Handy–Bessis bounds for the well x⁸ + 5x⁶ − x⁴ + x²

A particle on the whole line has H = ½p² + V, with V = x⁸ + 5x⁶ − x⁴ + x² and ħ = m = 1. Bound the lowest level, E₀.

Bounds, including derived ones, are rounded outwards (lower ones down, upper ones up). Widths come from the printed numbers.

The lowest state has no node, so μₜ = ∫xᵗψ dx are the moments of a positive measure. For a test function h, (H − E)h = R with
  R = −0.5h″ + (x⁸ + 5x⁶ − x⁴ + x² − E)h.
At E = E₀, ∫Rψ dx = 0. Taking h = xᵗ for even t gives
  μₜ₊₈ + 5μₜ₊₆ − μₜ₊₄ + μₜ₊₂ − Eμₜ − 0.5t(t − 1)μₜ₋₂ = 0
With μ₀ = 1, in terms of E, μ₂, μ₄ and μ₆,
  μ₈ = E − μ₂ + μ₄ − 5μ₆
  μ₁₀ = 1 − 5E + 5μ₂ + Eμ₂ − 6μ₄ + 26μ₆
  μ₁₂ = −5 + 26E − 20μ₂ − 5Eμ₂ + 31μ₄ + Eμ₄ − 136μ₆
  μ₁₄ = 26 − 136E + 106μ₂ + 26Eμ₂ − 147μ₄ − 5Eμ₄ + 711μ₆ + Eμ₆
  μ₁₆ = −136 + 711E + E² − 555μ₂ − 137Eμ₂ + 772μ₄ + 27Eμ₄ − 3689μ₆ − 10Eμ₆

Their Hankel matrix must be positive. For instance,
  μ₄μ₈ − μ₆² = Eμ₄ − μ₂μ₄ + μ₄² − 5μ₄μ₆ − μ₆² ≥ 0
  μ₆μ₁₀ − μ₈² = −E² + 2Eμ₂ − 2Eμ₄ + μ₆ + 5Eμ₆ − μ₂² + 2μ₂μ₄ − 5μ₂μ₆ + Eμ₂μ₆ − μ₄² + 4μ₄μ₆ + μ₆² ≥ 0
Where that fails, some h has R > 0, which the integral above forbids at E₀. At E = 1.05,
  h = x⁴ − 3.4x² + 3.2
  h″ = 12x² − 6.8
  R = x¹² + 1.6x¹⁰ − 14.8x⁸ + 20.4x⁶ − 7.65x⁴ + 0.77x² + 0.04
R is positive, with minimum 0.016 at x ≈ ±0.522. As h > 0 too, the local energy E + R/h exceeds E, and E₀ > 1.05 (Barta).
At E = 1.3,
  h = x⁶ − 8x⁴ + 21x² − 16.3
  h″ = 30x⁴ − 96x² + 42
  R = x¹⁴ − 3x¹² − 20x¹⁰ + 97.7x⁸ − 111.8x⁶ + 32.7x⁴ + 4.4x² + 0.19
R is positive, with minimum 0.19 at x = 0. Here h changes sign at x ≈ ±1.17. Kept only where h < 0, so that hR < 0, the test function is a trial state of energy below E, so E₀ < 1.3.
At E = 1.2,
  h = x⁸ − 2x⁶ − 12x⁴ + 42x² − 35.5
  h″ = 56x⁶ − 60x⁴ − 144x² + 84
  R = x¹⁶ + 3x¹⁴ − 23x¹² − 15x¹⁰ + 183.3x⁸ − 257.1x⁶ + 121.9x⁴ − 13.9x² + 0.6
R is positive, with minimum 0.14 at x ≈ ±0.269. Here h changes sign at x ≈ ±1.33, so E₀ < 1.2.
The table has the best bounds found as more moments are used, each with an exactly checked h. Diagonalization guides the search for E. The interval's width is relative to the first excitation energy, E₁ − E₀ ≈ 3.03.

moments up to | largest parity block | E₀ | width | seconds
x⁸ | 3 | ≥ −0.1 | — | 0.02
x¹⁰ | 3 | ≥ −0.1 | — | 0.02
x¹² | 4 | ≥ 1.08 | — | 0.03
x¹⁴ | 4 | [1.08, 1.28] | 0.066 | 0.03
x¹⁶ | 5 | [1.08, 1.186] | 0.035 | 0.03
x²⁰ | 6 | [1.142, 1.183] | 0.014 | 0.04
x²⁴ | 7 | [1.1488, 1.1523] | 0.0012 | 0.05
x²⁸ | 8 | [1.15076, 1.15116] | 1.3×10⁻⁴ | 0.06
x³² | 9 | [1.150953, 1.15103] | 2.5×10⁻⁵ | 0.09
x⁴⁰ | 11 | [1.15096358, 1.1509651] | 5.0×10⁻⁷ | 0.1

Any positive factor may multiply both the measure and the test function, which changes the recursion. With moments up to x¹⁴, and factors scaled to the diagonalized state's size:

factor | E₀ | width
exp(−0.6x²) | [1.09, 1.38] | 0.096
exp(−1.6x²) | [0.98, 1.22] | 0.079
exp(−4x²) | [1.110, 1.53] | 0.14
exp(−0.7x⁴) | [0.87, 1.27] | 0.13
exp(−2x⁴) | ≤ 1.44 | —
exp(−5x⁴) | ≤ 1.9 | —

None of these factors narrows the interval.

Perturbation theory about the oscillator 5.12x², whose lowest state is exp(−1.6x²), multiplies that state by 1 + h₁ + h₂ + …, with
  h₁ = (1930979x² − 1540400x⁴ − 1664000x⁶ − 204800x⁸)/5242880
Its partial sums, of the terms as rounded, compare with the best bounds on E₀ as follows.

order | energy term | sum | (sum − nearer bound)/(E₁ − E₀)
0 and 1 | ≈ 1.2317 | 1.2317 | 0.027
2 | ≈ −0.3608 | 0.8709 | −0.092
3 | ≈ 3.2808 | 4.1517 | 0.99
4 | ≈ −64.8479 | −60.6962 | −20

Let E* be the lowest level for odd states. With test functions x h,
  R = −0.5h″ − x⁻¹h′ + (x⁸ + 5x⁶ − x⁴ + x² − E)h
  μₜ₊₈ + 5μₜ₊₆ − μₜ₊₄ + μₜ₊₂ − Eμₜ − 0.5t(t + 1)μₜ₋₂ = 0
  μ₈ = E − μ₂ + μ₄ − 5μ₆
  μ₁₀ = 3 − 5E + 5μ₂ + Eμ₂ − 6μ₄ + 26μ₆
  μ₁₂ = −15 + 26E − 16μ₂ − 5Eμ₂ + 31μ₄ + Eμ₄ − 136μ₆
At E = 4.1,
  h = x¹⁰ − 6x⁸ + 69x⁴ − 165.4x² + 120.9
  h′ = 10x⁹ − 48x⁷ + 276x³ − 330.8x
  h″ = 90x⁸ − 336x⁶ + 828x² − 330.8
  R = x¹⁸ − x¹⁶ − 31x¹⁴ + 76x¹² + 169.5x¹⁰ − 805.5x⁸ + 1054.9x⁶ − 569.2x⁴ + 109.04x² + 0.51
R is positive, with minimum 0.25 at x ≈ ±0.749. Also h > 0, so E* > 4.1.
At E = 4.4,
  h = x⁶ − 6x⁴ + 12.3x² − 8.5
  h′ = 6x⁵ − 24x³ + 24.6x
  h″ = 30x⁴ − 72x² + 24.6
  R = x¹⁴ − x¹² − 18.7x¹⁰ + 60x⁸ − 65.2x⁶ + 26.2x⁴ − 2.62x² + 0.5
R is positive, with minimum 0.10 at x ≈ ±0.952. Here h changes sign at x ≈ ±1.32, so E* < 4.4.
Moments up to x⁴⁰ put E* in [4.1809196, 4.1809229], and E* − E₀ in [3.02995450, 3.02995932].